A lower bound on the ³P energy of Si¹²⁺, starting from three moments of the distance between electrons

In Si¹²⁺, N = 2 electrons move around a fixed nucleus of charge Z = 14. In atomic units their nonrelativistic Hamiltonian is H = h₁ + h₂ + 1/r₁₂, with h = −½∇² − Z/r. We bound E, the lowest energy with total spin S = 1, orbital angular momentum L = 1 and even parity, in the continuum and not just in a basis set. H conserves those and the z components of S and L, so we fix them all. States and levels of H always mean those of this sector. Working is shown rounded, but the final bounds have been verified in interval arithmetic from the exact integrals. Bounds on E are rounded outwards, and the windows between them come from the printed numbers. Some other working uses unrounded values, so its last digits may not match, and a number printed as zero may only be small.

Shells and pairs
The levels of h are −Z²/2n², which is −98 for the K shell (1s) and −24.5 for the L shell (2s and 2p). Call everything orthogonal to them external, or X. There h ≥ −Z²/18 = −10.889. With one K electron, the remaining one would need l = 1, which has odd parity. Two K electrons can only make ¹S. The lowest occupation of the shells is L², with a one-electron energy of −(1/4)Z² = −49. Its only ³P term comes from the configuration 2p².

The mean of any function of r₁₂ in a pair state is a combination of the direct and exchange radial integrals F^k and G^k of its k-th Legendre component. For Z = 1 these are:
integral | r₁₂ | 1/r₁₂ | 1/r₁₂²
F⁰(2p,2p) | 1815/256 | 93/512 | 11/210
F²(2p,2p) | −165/256 | 45/512 | 2/21

They scale as 1/Z, Z and Z². Here are the pair states at Z = 14, with the mean number of pairs that the ³P term has in each.
pair | number | integrals | ⟨r₁₂⟩ | ⟨1/r₁₂⟩ | ⟨1/r₁₂²⟩
2p² ³P | 1 | F⁰ − (1/5)F² | 0.5156 | 2.297 | 6.533

The upper bound
Summed over the pairs, the repulsion is 2.297, so the hydrogenic state has the energy −46.703. With Z − q in place of Z in its orbitals, it has −(1/4)(Z² − q²) + 0.1641(Z − q). That is least at q = 0.328, and gives E ≤ −46.730.

A first lower bound
Bazley's inequality says that 1/r₁₂ ≥ Π(Π r₁₂ Π)⁻¹Π for any projector Π on pair states. Take Π to project on the LL pair states. The resulting Hamiltonian conserves the occupation of the shells. A pair within Π keeps a repulsion of 1/⟨r₁₂⟩. All other pairs keep nothing.

In L² the repulsion kept is 1.939, which gives an energy of −47.061. Each other occupation that occurs in the sector has a floor under its energy.
occupation | floor
LX | −35.389
X² | −21.778
Every floor is higher, so E ≥ −47.061.

Spending the spare energy
The other occupations have energy to spare, and we can trade it for more repulsion in the lowest one. Write V = 1/r₁₂, W = Π(Π r₁₂ Π)⁻¹Π and Q = 1 − Π. Bazley's inequality loses Δ = ΠVΠ − W. For any operator Y, expanding (1 − r₁₂Y)†V(1 − r₁₂Y) ≥ 0 gives V ≥ Y + Y† − Y†r₁₂Y. With Y = (1 − τ)W + τVΠ, that is V ≥ ΠVΠ − (1 − τ)²Δ + τ(QVΠ + ΠVQ). The last term takes the pair out of Π, and we remove it by completing a square with any κ > 0:
V ≥ ΠVΠ − (1 − τ)²Δ − τ²σ²/κ − κQ, where σ² = ΠV²Π − (ΠVΠ)².
The best τ is Δκ/(Δκ + σ²), which recovers τΔ. In return, a pair that is outside Π now attracts with strength κ.

For example, 2p² ³P has Δ = 2.297 − 1/0.5156 = 0.357 and σ² = 6.533 − 2.297² = 1.26. For small κ a class of pairs recovers about κΔ²/σ². Q can be divided as well. Let a pair with both electrons external pay κ′ in place of κ. If σ′² is the share of σ² that comes from such states, then σ²/κ becomes (σ² − σ′²)/κ + σ′²/κ′. Finding σ′² takes further exact integrals, beyond the three moments. Summed over the pairs:
pairs | Δ | σ² | σ′² | Δ²/σ²
LL | 0.357 | 1.26 | 0.707 | 0.10

Each other occupation pays for every pair whose removal leaves the same shells as removing a pair from L². Its spare energy, the height of its floor above −47.061, has to cover both that payment and the gain in the bound.
occupation | spare energy | payment
LX | 11.67 | κ
X² | 25.28 | κ′

We optimize the prices in several forms, to two digits, and note which occupation has the least left over.
form | κ | κ′ | least left over | gain
all equal | 11 | 11 | LX | 0.271
all free | 11 | 24 | LX | 0.292

The proof
LL pairs: σ²/κ is 0.551/11 + 0.707/24 = 0.0795, so take τ = 0.82 ≈ 0.357/(0.357 + 0.0795). The loss is 0.18²·0.357 + 0.82²·0.0795 = 0.0651.
So L² keeps a repulsion of 2.297 − 0.065 = 2.232, for an energy of −46.768. After paying, the lowest other floors are −35.389 − 11 = −46.389 for LX and −21.778 − 24 = −45.778 for X².

Result
−46.769 ≤ E ≤ −46.730. The window of 0.039 is 1.7% of the hydrogenic state's repulsion, where Bazley's inequality alone left 0.331.